Free energy of the Ising antiferromagnet on a three-dimensional net with coordination 5 and 6

The infinite net has sites A, B and C in each cell (x,y,z). The bonds are A–A(1,0,0), A–B, A–B(0,1,0), A–C(0,0,−1), B–B(1,0,0), B–C, B–C(0,−1,0), C–C(1,0,0) and their translates, where a bare letter means cell 0. Each site has a spin + or −, and δᵢⱼ is 1 for equal spins and 0 otherwise. The Boltzmann weight has a factor (2/3)^δᵢⱼ for each bond. Up to a shift of the energy's zero, that is H = −ΣJσᵢσⱼ with βJ = −0.203. Z sums these weights on a box of N sites with free boundaries. Bound p = lim (ln Z)/N, which is −βf per site.

Bounds are rounded outwards (lower ones down, upper ones up), and the gaps between them come from the printed numbers.

Label sublattices by x + z mod 2, and give the states +, − independent probabilities (2/7, 5/7) on A₀ and C₀; (5/7, 2/7) on A₁ and C₁; (3/4, 1/4) on B₀; (1/4, 3/4) on B₁. By Gibbs–Bogoliubov, p is at least any state's entropy plus its mean log weight, here 0.5863 + 1.0570 ln(2/3), so p ≥ 0.1577.

Order the sites by z, then y, then x, then letter, and write the weight as a product of one factor W per site, which depends on that site and on a few earlier ones, its shield. Summing over the last site turns its W into a number R(shield), and so on backwards, so each site multiplies Z by between min R and max R. Moving a positive factor from some sites in one W to their translates in another leaves p unchanged, and can make R more even. Each site is numbered 0, and its shield 1, 2, … is the first k of its list, but always includes those before the semicolon, with which it interacts.
A: A(−1,0,0), C(0,0,−1); C(1,0,−1), C(0,−1,0), A(0,−1,0), B(−1,0,0), C(−1,0,0), C(1,−1,0), A(1,−1,0), C(0,1,−1), C(2,0,−1), C(1,1,−1)
B: A, B(−1,0,0), C(0,−1,0), A(0,−1,0); C(−1,0,0), C(1,−1,0), A(1,−1,0), C(2,−1,0), A(2,−1,0), C(1,0,−1), C(2,0,−1), C(0,1,−1)
C: B, C(−1,0,0); A, C(1,−1,0), C(0,1,−1), A(1,−1,0), A(−1,0,0), C(1,1,−1), C(1,0,−1), C(2,−1,0), A(2,−1,0), C(−2,0,0)
Shield states are listed up to reversing all spins.

With nothing moved, only the sites that interact with site 0 matter.
A: W = (2/3)^(δ₀₁ + δ₀₂), so R(++) = 4/9 + 1 = 13/9, R(+−) = 2×2/3 = 4/3.
B: W = (2/3)^(δ₀₁ + δ₀₂ + δ₀₃ + δ₀₄), so R(++++) = 16/81 + 1 = 97/81, R(++−−) = R(+−+−) = R(+−−+) = 2×4/9 = 8/9, and otherwise R = 26/27.
C: W = (2/3)^(δ₀₁ + δ₀₂), so R(++) = 4/9 + 1 = 13/9, R(+−) = 2×2/3 = 4/3.
Hence 4/3 × 8/9 × 4/3 ≤ e^(3p) ≤ 13/9 × 97/81 × 13/9, and 0.152 ≤ p ≤ 0.306.

At k = 3, move factors from 1,2 of A to 0,3 of A.
A: W = (2/3)^(δ₀₁ + δ₀₂) · (10/9)^(δ₀₃ − δ₁₂), so R(+++) = 4/9 + 9/10 = 121/90, R(++−) = 2/5 + 1 = 7/5, R(+−+) = R(+−−) = 20/27 + 2/3 = 38/27.
B: W = (2/3)^(δ₀₁ + δ₀₂ + δ₀₃ + δ₀₄), so R(++++) = 16/81 + 1 = 97/81, R(++−−) = R(+−+−) = R(+−−+) = 2×4/9 = 8/9, and otherwise R = 26/27.
C: W = (2/3)^(δ₀₁ + δ₀₂), so R(+++) = R(++−) = 4/9 + 1 = 13/9, R(+−+) = R(+−−) = 2×2/3 = 4/3.
Hence 121/90 × 8/9 × 4/3 ≤ e^(3p) ≤ 38/27 × 97/81 × 13/9, and 0.155 ≤ p ≤ 0.297.

At k = 5, move factors from 1,2 of A to 0,3 of A; 2,3 of A to 2,0 of C; 1,3 of B to 0,4 of A; 3,4 of B to 0,3 of C and 1,2 of C to 0,5 of B.
A: W = (2/3)^(δ₀₁ + δ₀₂) · (12/11)^(δ₀₃ − δ₁₂) · (29/28)^δ₂₃ · (14/13)^δ₀₄, so R(+++++) = R(++++−) = 1.445, R(+++−+) = R(+++−−) = 1.483, R(++−++) = R(++−+−) = 0.439 + 1 = 1.439, R(++−−+) = R(++−−−) = 1.484, R(+−+++) = R(+−++−) = 1.450, R(+−+−+) = R(+−+−−) = 1.445, R(+−−++) = R(+−−+−) = 1.497, R(+−−−+) = R(+−−−−) = 0.6905 + 0.8112 ≈ 1.502.
B: W = (2/3)^(δ₀₁ + δ₀₂ + δ₀₃ + δ₀₄) · (13/14)^(δ₁₃ + δ₃₄) · (13/12)^δ₀₅, so R(+++++) = 1.047, R(++++−) = 0.170 + 0.934 = 1.104, R(+++−+) = R(+−−−−) = 0.9171, R(+++−−) = R(+−−−+) = 0.9458, R(++−++) = 0.9877, R(++−+−) = 1.019, R(+−+++) = 0.2768 + 0.5748 = 0.8516, R(+−++−) = 0.8782, R(+−−++) = R(+−−+−) = 0.9259, and otherwise R = 0.8598.
C: W = (2/3)^(δ₀₁ + δ₀₂) · (28/29)^δ₀₂ · (14/13)^δ₀₃ · (12/13)^δ₁₂, so R(++−++) = R(++−+−) = R(++−−+) = R(++−−−) = 0.396 + 0.994 = 1.390, R(+−+++) = R(+−++−) = R(+−+−+) = R(+−+−−) = 0.718 + 0.644 = 1.362, R(+−−++) = R(+−−+−) = R(+−−−+) = R(+−−−−) = 0.667 + 0.693 = 1.360, and otherwise R = 1.350.
Hence, rounding outwards, 1.438 × 0.8515 × 1.349 ≤ e^(3p) ≤ 1.502 × 1.105 × 1.391, and 0.167 ≤ p ≤ 0.279.

Next, arbitrary moved factors are optimized for each side separately, the lower one by a local search. The upper bound is then the Markov entropy decomposition, which replaces the entropy per site by that of a site given its shield. Gaps are relative to Δ = p − 0.1525, the gain over uniformly random states, which is 0.0595 at the midpoint of the best bounds.
k | shield states | p ≥ | p ≤ | gap/Δ | time
2 | 12 | 0.152 | 0.306 | 259% | 0.08 s
3 | 16 | 0.163 | 0.269 | 178% | 0.09 s
4 | 24 | 0.163 | 0.269 | 178% | 0.08 s
5 | 48 | 0.181 | 0.246 | 109% | 0.1 s
6 | 96 | 0.187 | 0.244 | 96% | 0.1 s
8 | 384 | 0.198 | 0.228 | 50% | 0.3 s
10 | 1,536 | 0.204 | 0.220 | 27% | 1 s
12 | 6,144 | 0.206 | 0.218 | 20% | 11 s

Adding A(0,−1,0) for A, C(−1,0,0) for B and C(0,1,−1) for C at k = 5 divides the gap by 1.6, while adding C(0,−1,0) for A and C(1,−1,0) for C at k = 4 doesn't change it to the digits shown. The table's lower bounds first beat the product state's at k = 3. The Bethe approximation, 0.2070, is not excluded by the bounds. At k = 8, the upper bound is 0.306 with nothing moved, no better with one-site factors, 0.229 with pairs, no better with triples and 0.228 with four-site factors, as with all factors.

The local distribution that attains the k = 12 upper bound has, uncertified, ⟨δᵢⱼ⟩ = 0.355, against 0.396 in the product state. With the weight (2/3)^(δᵢⱼ) changed to w^(δᵢⱼ), w = 5/9 gives p ≤ 0.082 and w = 4/5 gives p ≤ 0.413. As p is convex in ln w, with slope (8/3)⟨δᵢⱼ⟩, chords to p ≥ 0.206 prove 0.25 ≤ ⟨δᵢⱼ⟩ ≤ 0.43, averaged over bonds. For the entropy s = p − (8/3)⟨δᵢⱼ⟩ ln(2/3) that means 0.47 ≤ s ≤ 0.69, out of ln 2 = 0.693.